⁹¹Ru in the p1/2–g9/2 shell model with pairing and quadrupole forces, spin 5/2

⁹¹Ru is modelled as six protons and nine neutrons outside an inert ⁷⁶Sr core, in the finite basis of the orbits 1p1/2 and 0g9/2 at ε = 0 and 0.9 MeV. They interact only through isovector pairing of time-reversed states, with G = 0.15 MeV (so that a J = 0 pair in one orbit gains (j + ½)G), and the force −0.025 MeV·(r₁r₂/b²)² P₂(cos θ₁₂) between distinct nucleons, for oscillator orbitals of length b. Bound E, the lowest of the 775 levels with spin I = 5/2 and either parity.

After allowing for any numerical error, bounds are rounded outwards (lower ones down, upper ones up). Gaps come from the printed numbers.

Diagonal elements of the interaction V, in MeV:
p1/2–p1/2, J = 0, 1: −0.15, 0
p1/2–g9/2, J = 4, 5: 0, 0 (T = 0) and 0, 0 (T = 1)
g9/2–g9/2, J = 0…9: −0.93, −0.16, −0.12, −0.06, −0.003, 0.05, 0.09, 0.09, 0.03, −0.10
Between J = 0 pairs in p1/2, g9/2, V ≈ [−0.15, −0.34; −0.34, −0.93].

Average over all determinants of protons (p1/2)² (g9/2)⁴, neutrons (p1/2)² (g9/2)⁷. Pair counts times means of the unrounded V, isospin 0 then 1, are 3·0 + 3·(−0.1500) for p1/2–p1/2 and 15.4·(−0.0167) + 39.6·0.0037 for g9/2–g9/2, with a mean of 0 for the other 44 pairs. With Σε = 9.9, this centroid, taken without regard to spin, is 9.34.

H is the sum over 105 pairs of V + (ε₁ + ε₂)/14, whose lowest eigenvalues, with their (J, T), are at least −0.947 (0⁺, 1), −0.033 (1⁺, 0), −0.009 (0⁺, 1), −0.001 (1⁺, 0) and 0.009 (2⁺, 1). So E ≥ 105·(−0.947) ≥ −99.44. By Sasaki's bound one pair state holds at most (15 − 1)/2 = 7 pairs, so filling the multiplets gives E ≥ 21·(−0.947) + 21·(−0.033) + 21·(−0.009) + 21·(−0.001) + 21·0.009 ≥ −20.61.

Minimizing ⟨H⟩ over two-body density matrices that obey necessary conditions gives a lower bound. Coupled to good angular momentum, the matrix has 18 entries, with ⟨I²⟩ = 35/4 (which fixes the spin only on average) and ⟨T²⟩ ≥ 15/4. D, Q and G require ⟨O†O⟩ ≥ 0 for O = aa, a†a† and a†a, and T1 and T2 require ⟨O†O + OO†⟩ ≥ 0 for a†a†a† and a†a†a, in blocks labelled by the rank, parity and isospin of O. Where a row's optimum clearly violates a block not yet imposed, one is named. The last row gives up isospin averaging, to fix exactly Z = 6 valence protons.
conditions | blocks, largest size | E ≥ | gap | violated eigenvalue | time
D | 14, 2 | −52.31 | 3232% | G(1⁺, 0): −22 | 10 ms
DQ | 28, 2 | −10.39 | 966% | G(1⁺, 0): −2.2 | 20 ms
DG | 38, 2 | 4.84 | 143% | Q(7⁺, 0): −0.048 | 30 ms
DQG | 52, 2 | 5.06 | 131% | T2(3/2⁺, 1/2): −0.31 | 40 ms
+T1 | 93, 5 | 5.58 | 103% | T2(11/2⁺, 1/2): −0.13 | 80 ms
+T2 | 140, 16 | 6.23 | 68% | – | 0.2 s
+sharp Z | 156, 32 | 6.29 | 65% | – | 0.4 s
From above, diagonalization in the better parity sector (5,760 states, 4 s) gives 7.49. So 6.29 ≤ E ≤ 7.49 MeV, with the lower bound from the +sharp Z row, whose own certificate isn't printed. Gaps to that upper bound are shares of 1.85 MeV, the trial state's gain below the centroid.

In the trial state, the DQG certificate's squares make up its gap of 2.43 MeV (G 66%, Q 34%). Of its 24 G blocks, these matter most. Listed, from unrounded values, are the lowest eigenvalue at the DQ optimum, the MeV lost if the block is dropped, its squares' value in the trial state, and the main transitions in its leading square.
block | eigenvalue | loss | value | transitions
(3⁺, 0) | −1.06 | 0.68 | 0.44 | 100% g9/2→g9/2
(7⁺, 0) | −1.10 | 0.53 | 0.42 | 100% g9/2→g9/2
(5⁺, 0) | −1.18 | 0.28 | 0.20 | 100% g9/2→g9/2
(1⁺, 1) | −0.88 | 0.19 | 0.26 | 100% g9/2→g9/2
(9⁺, 0) | −1.09 | 0.19 | 0.21 | 100% g9/2→g9/2
(5⁻, 0) | −1.58 | 0.11 | 0.03 | 95% g9/2→p1/2, 5% p1/2→g9/2
(4⁻, 0) | −1.58 | 0.097 | 0.02 | 95% g9/2→p1/2, 5% p1/2→g9/2
(1⁺, 0) | −2.22 | 0.037 | <0.001 | 100% p1/2→p1/2

The orbits' occupations (uncertified), and the number of pairs in the fullest J = 0 isotriplet:
optimum | p1/2 | g9/2 | pairs
DQ | 2.73 | 12.27 | 20.59
DQG | 3.92 | 11.08 | 3.91
+T1 | 3.88 | 11.12 | 3.98
+T2 | 3.87 | 11.13 | 3.74
diagonalization | 3.93 | 11.07 | 3.02

With ⟨H⟩ ≤ 7.49 added, the last rung proves that the lowest state has, on average, 2.37 to 4.00 nucleons in p1/2 and 10.99 to 12.63 in g9/2.